Bounds on BeHeH⁵⁺ (isosceles triangle with apex angle 90°, R = 2 bohr) carried over from other molecules

Two electrons move in the continuum around fixed nuclei: Be and H are each a distance R from He, at an angle of 90°, where R = 2. In atomic units Ĥ = h₁ + h₂ + 1/r₁₂, with h = −∇²/2 − 4/r_Be − 2/r_He − 1/r_H. Energies omit the nuclear repulsion, 2/2 + 8/2 + 4/2.828 ≈ 6.414. The point group is Cs, with Be at (0.90, 0, 0), He at (−0.99, −0.63, 0) and H at (−1.63, 1.26, 0). How well do certified results for other charges and sizes bound the energy E of its lowest singlet and triplet, with no new integral?

Bounds are rounded outwards (lower ones down, upper ones up), with L/κ and its weighted sum rounded down and the cost of missing charge up. Percentages come from the printed numbers.

Let another molecule have the certified lower bound L, and fit on some of these centres when enlarged κ times. Scaling gives κT − ΣZ/r + 1/r₁₂ ≥ L/κ with its charges Z, where T is the kinetic energy. From a library of solved molecules of comparable charge and size, a linear program picks some, with weights w that use no more repulsion than Ĥ has (Σw ≤ 1), and leave a share t = 1 − Σwκ ≥ 0 of T. If charges totalling z are missing once w is rounded down, they and tT are bounded like a hydrogenic atom, which costs z²/t for singlets and 5z²/(8t) for triplets. Then E is at least Σ wL/κ less that cost. Each row names a molecule, its charges and the centres that it is put on, and κ is the first two centres' distance here over that in the molecule (rounded up if irrational).

singlets of diatomics | L | κ | Z at Be | Z at He | Z at H | L/κ | w
LiHe³⁺ (3, 2) on Be, He | −8.620 | 2/3 = 2/3 | 3 | 2 | 0 | −12.930 | 0.335
BeLi⁵⁺ (4, 3) on Be, He | −16.063 | 2/2.5 = 0.8 | 4 | 3 | 0 | −20.079 | 0.163
BeLi⁵⁺ (4, 3) on Be, H | −16.063 | 2.828427/2.5 ≈ 1.13138 | 4 | 0 | 3 | −14.198 | 0.333
CB⁹⁺ (6, 5) on Be, He | −40.480 | 2/1.25 = 1.6 | 6 | 5 | 0 | −25.300 | 0.167
weighted sum |  | 149652431/150000000 | 3.991 | 1.994 | 0.999 | −16.5575 | 0.998

With z = 0.009 + 0.006 + 0.001 and t = 347569/150000000, E ≥ −16.5575 − 0.1105 = −16.6680.

singlets of up to three centres | L | κ | Z at Be | Z at He | Z at H | L/κ | w
LiHe₂⁵⁺ (3, 2, 2) on Be, He, H | −10.801 | 2/2 = 1 | 3 | 2 | 2 | −10.801 | 0.104
LiHe³⁺ (3, 2) on Be, He | −8.620 | 2/3 = 2/3 | 3 | 2 | 0 | −12.930 | 0.104
BeLi⁵⁺ (4, 3) on Be, H | −16.063 | 2.828427/2.5 ≈ 1.13138 | 4 | 0 | 3 | −14.198 | 0.055
BeLi⁵⁺ (4, 3) on Be, He | −16.677 | 2/2 = 1 | 4 | 3 | 0 | −16.677 | 0.527
BLi⁶⁺ (5, 3) on Be, H | −24.434 | 2.828427/2.5 ≈ 1.13138 | 5 | 0 | 3 | −21.597 | 0.208
weighted sum |  | 149682941/150000000 | 3.992 | 1.997 | 0.997 | −16.5299 | 0.998

With z = 0.008 + 0.003 + 0.003 and t = 317059/150000000, E ≥ −16.5299 − 0.0928 = −16.6227. From above, the library's best singlet trial function for this shape, that of BeH₂⁴⁺ (4, 1, 1) on Be, He, H, with κ = 1, has T ≤ 13.645, 1/r₁₂ ≤ 2.190 and Σ1/r ≥ 7.371 at Be, 1.005 at He and 0.709 at H, so E ≤ 13.645 + (2.190 − 4·7.371 − 2·1.005 − 0.709) ≤ −16.368.

triplets of diatomics | L | κ | Z at Be | Z at He | Z at H | L/κ | w
LiHe³⁺ (3, 2) on Be, He | −7.841 | 2/3 = 2/3 | 3 | 2 | 0 | −11.762 | 0.116
BeLi⁵⁺ (4, 3) on Be, H | −14.909 | 2.828427/2.5 ≈ 1.13138 | 4 | 0 | 3 | −13.178 | 0.062
BeLi⁵⁺ (4, 3) on Be, He | −15.518 | 2/2 = 1 | 4 | 3 | 0 | −15.518 | 0.589
Be₂⁶⁺ (4, 4) on Be, H | −18.805 | 2.828427/2.5 ≈ 1.13138 | 4 | 0 | 4 | −16.622 | 0.116
BLi⁶⁺ (5, 3) on Be, H | −19.815 | 2.828427/2.5 ≈ 1.13138 | 5 | 0 | 3 | −17.515 | 0.116
weighted sum |  | 74921929/75000000 | 3.996 | 1.999 | 0.998 | −15.2815 | 0.999

With z = 0.004 + 0.001 + 0.002 and t = 78071/75000000, E ≥ −15.2815 − 0.0295 = −15.3110.

triplets of up to three centres | L | κ | Z at Be | Z at He | Z at H | L/κ | w
LiHe₂⁵⁺ (3, 2, 2) on Be, He, H | −10.307 | 2/2 = 1 | 3 | 2 | 2 | −10.307 | 0.5
BHe⁵⁺ (5, 2) on Be, He | −17.661 | 2/2 = 1 | 5 | 2 | 0 | −17.661 | 0.5
weighted sum |  | 1 | 4 | 2 | 1 | −13.9840 | 1

No charge is missing, so E ≥ −13.9840. From above, the library's best triplet trial function for this shape, that of LiH₂³⁺ (3, 1, 1) on Be, He, H, with κ = 0.8, has T ≤ 5.197, 1/r₁₂ ≤ 0.436 and Σ1/r ≥ 3.462 at Be, 1.352 at He and 0.827 at H, so E ≤ 5.197/0.8² + (0.436 − 4·3.462 − 2·1.352 − 0.827)/0.8 ≤ −13.058.

Solving this system directly shows the losses. In brackets is each bound's distance from the direct upper bound, relative to the ionization energy (the ion's ground energy, from a separate trial function, less this level's upper bound: −9.357 + 16.373 = 7.016 for ¹A′, −9.357 + 13.409 = 4.052 for ³A′):

spin | direct enclosure | direct, without electron repulsion | carried lower bounds | carried upper bound
singlet | [−16.3734700, −16.3734400] | −18.764 (34%) | −16.6680 (4.2%), −16.6227 (3.6%) | −16.368 (0.078%)
triplet | [−13.409265, −13.409142] | −14.016 (15%) | −15.3110 (47%), −13.9840 (14%) | −13.058 (8.7%)

The carried bounds alone put the triplet at least 2.3840 above the singlet.